Frustrating spins 1/2 on a polyhedron of 10 triangles, 2 quadrilaterals and 2 pentagons

All 12 sites have spin s = 1/2. H = Σ J Sᵢ·Sⱼ over 24 bonds:
J = 1 on 1–3, 2–3, 3–4, 3–5, 4–11, 5–7, 6–7, 7–8, 8–9, 9–10, 10–11, 11–12
J = x on 1–2, 1–6, 1–8, 2–10, 2–12, 4–5, 4–12, 5–6, 6–8, 7–9, 9–11, 10–12
As x rises from 0, bound the first point x* at which the ground state's total spin changes.

Bounds are rounded outwards (lower ones down, upper ones up), and the intercepts and slopes of the states' lines are rounded up. Percentages come from the printed bounds.

Write H = A + xB. For x ≤ 0, Lieb–Mattis applies to the sublattices {1,2,4,5,6,8,10,12} and {3,7,9,11}, of spins 8×1/2 = 4 and 4×1/2 = 2, so S = 2. Let E be the lowest energy with S = 2, and F that of the other 6 sectors. Certified diagonalization (<0.1 s) gives, at x = 0:
S | multiplets | energy ≥ | slope ⟨B⟩ ≤
0 | 132 | −4.279 | 0.100
1 | 297 | −4.506 | 0.743
2 | 275 | −4.767 | 2.303
3 | 154 | −3.653 | 2.272
4 | 54 | −1.742 | 2.664
5 | 11 | 0.381 | 2.875
The one sector left out has energy ≥ 2.999.

Split B into solvable pieces, with S(…) summing spins:
  0.5 S₁·S(2,6,8) ≥ −0.5×(1/2)×(3/2 + 1) = −0.625; likewise S₂·S(1,10,12)
  0.25 S(1,6,8)² ≥ 0.25×(1/2)×(3/2) = 0.1875; likewise S(2,10,12)²
  0.5 S₄·S(5,12) ≥ −0.5×(1/2)×(1 + 1) = −0.5; likewise S₅·S(4,6)
  0.5 S₆·S(5,8) ≥ −0.5×(1/2)×(1 + 1) = −0.5; likewise S₁₂·S(4,10)
  S₉·S(7,11) ≥ −(1/2)×(1 + 1) = −1
Pairs in several pieces get their full J: 2×0.5 = 1 on 1–2, 1–6, 1–8, 4–5, 4–12, 6–8 (and pairs equivalent by symmetry). Subtract the squares' s(s+1) terms, 1.5×0.75 = 1.125. So B ≥ −2×0.625 + 2×0.1875 − 2×0.5 − 2×0.5 − 1 − 1.125 = −5. By Weyl, F ≥ −4.506 − 5x while E's state at x = 0 gives E ≤ −4.766 + 2.303x, so x* ≥ 0.26/7.303 ≥ 0.0356.

E and F are concave, so they lie above their chords and below their states' lines ⟨A⟩ + x⟨B⟩. The spin holds while one of E's lines is under F's chords, and has changed once one of F's lines is under E's chords. A coarse scan first finds the spin changed at x = 0.5, so start there.
x = 0.5: E ≥ −3.831 with line −4.446 + 1.232x, and F ≥ −4.563 (S = 0) with line −3.884 − 1.356x.
  −4.766 + 2.303x minus F's chord is −0.26 at 0 and 0.9485 at 0.5, so x* ≥ 0.5×0.26/1.2085 ≥ 0.10.
  S = 1's line from x = 0, −4.505 + 0.743x, minus E's chord is 0.262 at 0 and −0.3025 at 0.5, so x* ≤ 0.5×0.262/0.5645 ≤ 0.24.
x = 0.2: E ≥ −4.332 with line −4.735 + 2.02x, and F ≥ −4.385 (S = 1) with line −4.473 + 0.448x.
  −4.735 + 2.02x minus F's chord is −0.229 at 0 and 0.054 at 0.2, so x* ≥ 0.2×0.229/0.283 ≥ 0.1618.
  −4.473 + 0.448x minus E's chord is 0.294 at 0 and −0.0514 at 0.2, so x* ≤ 0.2×0.294/0.3454 ≤ 0.1703.
x = 0.165: E ≥ −4.4038 with line −4.7468 + 2.0793x, and F ≥ −4.4012 (S = 1) with line −4.485 + 0.5084x.
  [0, 0.165] is safe: at worst, at 0.165, −4.403 < −4.402.
  −4.7468 + 2.0793x minus F's chord is −0.0025155 at 0.165 and 0.05406 at 0.2, so x* ≥ 0.165 + 0.035×0.0025155/0.0565755 ≥ 0.1665.
  −4.485 + 0.5084x minus E's chord is 0.002686 at 0.165 and −0.05132 at 0.2, so x* ≤ 0.165 + 0.035×0.002686/0.054006 ≤ 0.1668.

So 0.1665 ≤ x* ≤ 0.1668. The width is 0.18% of the lower end, and Weyl's bound reached 21% of that end. To first order in x, S = 1 would cross at (−4.506 + 4.767)/(2.303 − 0.743) ≈ 0.167. Classical spins start to cant near 0.127. Further diagonalization finds a ground state with S = 1 at x = 0.168; S = 0 at x = 0.5, 1, 1.5, 2, 3, 5 and 10.